A wire network of seven cells at flux 1/2 per square

· 1 2 · ·
3 4 5 6 7

Equal digits mark the unit squares of one cell, and thin wires follow the cells' outlines. With f = 1/2 flux quanta per square, bound the lowest eigenvalue λ of (−i d/ds − a)², where a is the vector potential along a wire and junctions are Kirchhoff. In a superconductor, λ sets the Little–Parks shift of Tc.

Bounds are rounded outwards (lower ones down, upper ones up). Percentages come from the printed bounds.

From the picture's lower left corner, the junctions are at A(2, 2), B(1, 1), C(2, 1), D(3, 1), E(4, 1), F(1, 0), G(2, 0), H(3, 0), I(4, 0). A ring of length P whose flux is δ from an integer costs at least (2πδ/P)². Share out each wire's kinetic energy among rings:

cells enclosed | wires | P | flux | level | share | share×level ≥
1 | AB AC BC | 4 | 1/2 | π²/16 | 1/2 | 0.308
2 | AC AD CD | 4 | 1/2 | π²/16 | 1/2 | 0.308
3 | BF BF′ | 4 | 1/2 | π²/16 | 1/2 | 0.308
4 | BC BF CG FG | 4 | 1/2 | π²/16 | 1/2 | 0.308
5 | CD CG DH GH | 4 | 1/2 | π²/16 | 1/2 | 0.308
6 | DE DH EI HI | 4 | 1/2 | π²/16 | 1/2 | 0.308
7 | EI EI′ | 4 | 1/2 | π²/16 | 1/2 | 0.308
1, 2, 3, 4, 5, 6, 7 | AB AD BF′ DE EI′ FG GH HI | 14 | 7/2 | π²/196 | 1/2 | 0.025

No wire's shares may exceed 1 in all, and each wire collects share×level from every ring through it. The phase θ is for later.

wire | cells beside it | ℓ | θ = 2πf∫x dy | share used | cost per probability
AB | 1 | 2 | −π | 1 | 0.308 + 0.025 = 0.333
AC | 1, 2 | 1 | −2π | 1 | 0.308 + 0.308 = 0.616
AD | 2 | 2 | −3π | 1 | 0.308 + 0.025 = 0.333
BC | 1, 4 | 1 | 0 | 1 | 0.308 + 0.308 = 0.616
BF | 3, 4 | 1 | −π | 1 | 0.308 + 0.308 = 0.616
BF′ | 3 | 3 | 0 | 1 | 0.308 + 0.025 = 0.333
CD | 2, 5 | 1 | 0 | 1 | 0.308 + 0.308 = 0.616
CG | 4, 5 | 1 | −2π | 1 | 0.308 + 0.308 = 0.616
DE | 6 | 1 | 0 | 1 | 0.308 + 0.025 = 0.333
DH | 5, 6 | 1 | −3π | 1 | 0.308 + 0.308 = 0.616
EI | 6, 7 | 1 | −4π | 1 | 0.308 + 0.308 = 0.616
EI′ | 7 | 3 | −5π | 1 | 0.308 + 0.025 = 0.333
FG | 4 | 1 | 0 | 1 | 0.308 + 0.025 = 0.333
GH | 5 | 1 | 0 | 1 | 0.308 + 0.025 = 0.333
HI | 6 | 1 | 0 | 1 | 0.308 + 0.025 = 0.333

The cheapest wire bounds the whole, so λ ≥ 0.333, set by AB, AD, BF′, DE, EI′, FG, GH and HI. From above, London's trial state has constant modulus. If its phase winds (0, 1, 0, 1, 0, 1, 0) times around the cells, its loop currents 2πj obey Kirchhoff's equations, with lengths as resistances and winding − flux as the source:

4j₁ − j₂ − j₄ = −1/2
−j₁ + 4j₂ − j₅ = 1 − 1/2
4j₃ − j₄ = −1/2
−j₁ − j₃ + 4j₄ − j₅ = 1 − 1/2
−j₂ − j₄ + 4j₅ − j₆ = −1/2
−j₅ + 4j₆ − j₇ = 1 − 1/2
−j₆ + 4j₇ = −1/2

Thus j ≈ (−0.089141, 0.085534, −0.110524, 0.057903, −0.068722, 0.081674, −0.104581), and Σj×(right side) ≈ 0.29904. Times 4π², over the total length 21, this gives λ ≤ 0.5622. The windings (0, 1, 0, 1, 0, 0, 1) give the next-lowest value, 0.6378.

Solving on each wire gives an exact count. The levels below k² number Σ⌊kℓ/π⌋ plus the negative pivots of the Hermitian matrix with diagonal Σ cot kℓ and off-diagonals −Σexp(iθ)/sin kℓ.

Here every kℓ is below π, so only the pivots count.

k | pivots, A to I | count
0.6819 | 1.65, 1.53, 3.16, 2.78, 1.04, 1.76, 1.62, 0.865, 0.0036 | 0
0.682 | 1.65, 1.53, 3.16, 2.78, 1.04, 1.76, 1.62, 0.862, −0.0014 | 1

The count gives 0.46498 ≤ λ ≤ 0.46513. The rings reach 72% of that upper bound, and London's exceeds it by 21%.

The three methods at this and other fields:

flux f | rings' bound, best shares | λ | London's bound | windings
1/12 | 0.0287 | 0.0488 to 0.0489 | 0.0494 | (0, 0, 0, 0, 0, 0, 0)
1/6 | 0.102 | 0.186 to 0.187 | 0.198 | (0, 0, 0, 0, 0, 0, 0)
1/4 | 0.184 | 0.297 to 0.298 | 0.399 | (0, 0, 0, 0, 1, 0, 0)
1/3 | 0.148 | 0.419 to 0.420 | 0.529 | (0, 0, 0, 0, 1, 0, 0)
5/12 | 0.214 | 0.458 to 0.459 | 0.566 | (0, 1, 0, 1, 0, 1, 0)
1/2 | 0.333 | 0.46498 to 0.46513 | 0.563 | (0, 1, 0, 1, 0, 1, 0)